Quantum bond vibrations in a C₁₂H₈ skeleton with one four-membered ring, one five-membered ring and one seven-membered ring

In a Su–Schrieffer–Heeger model without Coulomb terms, 12 π electrons in all, each of spin ½, move on 12 carbon atoms, bonded along 1–2–3–4–5–6–7–1, 4–10–11–12–9–10, 5–8–9. The one-electron matrix h has −t on each of the 14 bonds, and each t is the coordinate of its own untruncated oscillator, with the potential (t − 1)²/κ and the quantum ω. In units of an unstrained bond's hopping, κ = 0.5 and ω = 0.1. Enclose the ground energy E, counted from the free oscillators' zero-point energy.

Bounds are rounded outwards (lower ones down, upper ones up), and both terms of a bond's energy are rounded so as to lower it. The tables' gaps come from the printed numbers.

At t = 1, det(x + h) = x¹² − 14x¹⁰ + 69x⁸ − 2x⁷ − 145x⁶ + 6x⁵ + 123x⁴ + 4x³ − 35x² − 4x + 1. The occupied Hückel levels are −2.502, −1.883, −1.416, −1.280, −0.731, −0.124, which give −15.872. A Lewis structure that doubles 1–2, 3–4, 5–8, 6–7, 9–12, 10–11, at t = 1.5, gives E ≤ −6·2.5 = −15.

At any geometry the electrons' energy is at least −tr|X|, with X = h − μ, and tr|X| ≤ tr(A + XA⁻¹X)/2 for every matrix A > 0. That is quadratic in the t's, so H lies above a set of softened harmonic oscillators. For μ = 0 and a diagonal A, each atom adds −A/2. A bond gains −ct², with c the mean of 1/A on its two atoms, and its ground energy is −c/(1 − κc) + (ω/2)(√(1 − κc) − 1).
A = 2, as in McClelland's bound, gives E ≥ −12·1 − 14(0.6667 + 0.0067) = −21.4276. Better, take A = 1.9 on the eight atoms with two bonds and 2.3 on the four atoms with three bonds:
five bonds of type 2–2: c = 10/19, 1 − κc = 14/19, energy −0.7143 − 0.0071
six bonds of type 2–3: c = 210/437, 1 − κc = 332/437, energy −0.6326 − 0.0065
three bonds of type 3–3: c = 10/23, 1 − κc = 18/23, energy −0.5556 − 0.0058
So E ≥ −(8·1.9 + 4·2.3)/2 − 5·0.7214 − 6·0.6391 − 3·0.5614 = −21.3258.

From above, relaxing the bonds to t = 1 + κp, with p the bond order, moves the levels to −3.16, −2.43, −1.86, −1.65, −0.98, −0.32, at an elastic cost of 2.478. From the unrounded levels, that determinant gives E ≤ −18.312, and mixing in states with one phonon and one electron–hole pair gives E ≤ −18.352 (40 ms). The unrounded levels' HOMO–LUMO gap goes from 0.400 to 0.788. The tables give upper minus lower bound relative to the upper bound's gain over Hückel, here 2.480. The choice A = |X|, with μ at the Fermi level, makes the inequality exact at one geometry. At the relaxed one its diagonal is 1.67, 1.72, 1.64, 1.99, 1.97, 1.64, 1.71, 1.67, 1.88, 1.80, 1.57, 1.53. The first two rows are worked above, and each later bound is a separate certificate with a full matrix A.
A | E ≥ | gap
a number | −21.4276 | 124%
by number of bonds | −21.3258 | 120%
|X| with every t ≈ 1.28 | no bound: the oscillators are unstable | undefined
|X| at the relaxed geometry | −18.508 | 6.3%
optimized (50 ms) | −18.502 | 6.0%

At the relaxed geometry the comparison potential touches the true one and is convex, so for classical nuclei that geometry is the global minimum (to 10⁻⁶ in energy). The optimized A leaves frequencies of 0.45, 0.63, 0.66, 0.68, 0.69, 0.70, 0.73, 0.74, 0.76, 0.82, 0.85, 0.85, 0.87, 0.89 times ω. Against the determinant it loses 0.190, 3.0% of that in the potential's minimum and 97.0% in zero-point energy, while the phonon admixture gains 0.040. Uncertified:
bonds | Hückel p | relaxed t | mean t in the lower bound
1–2 | 0.58 | 1.27 | 1.28
1–7 | 0.69 | 1.36 | 1.35
2–3 | 0.72 | 1.37 | 1.36
3–4 | 0.51 | 1.25 | 1.25
4–5 | 0.42 | 1.19 | 1.20
4–10 | 0.63 | 1.34 | 1.33
5–6 | 0.64 | 1.34 | 1.32
5–8 | 0.50 | 1.25 | 1.25
6–7 | 0.60 | 1.29 | 1.30
8–9 | 0.74 | 1.38 | 1.37
9–10 | 0.45 | 1.23 | 1.22
9–12 | 0.30 | 1.11 | 1.13
10–11 | 0.34 | 1.13 | 1.15
11–12 | 0.80 | 1.44 | 1.42

one change | range of relaxed t | E ≥, relaxed A | E ≥, optimized A | E ≤ | gap
ω = 0.03 | as above | −18.371 | −18.371 | −18.324 | 1.9%
ω = 0.3 | as above | −18.899 | −18.851 | −18.421 | 17%
ω = 0.5 | as above | −19.290 | −19.172 | −18.477 | 27%
ω = 1 | as above | −20.267 | −19.898 | −18.588 | 48%
κ = 0.1 | 1.03 to 1.08 | −16.403 | −16.402 | −16.364 | 7.7%
κ = 0.2 | 1.05 to 1.17 | −16.931 | −16.929 | −16.858 | 7.2%
κ = 0.3 | 1.08 to 1.26 | −17.457 | −17.454 | −17.354 | 6.7%
κ = 1.2 | 1.24 to 2.11 | unstable | −22.195 | −21.911 | 4.7%
κ = 1.5 | 1.30 to 2.39 | unstable | −23.806 | −23.477 | 4.3%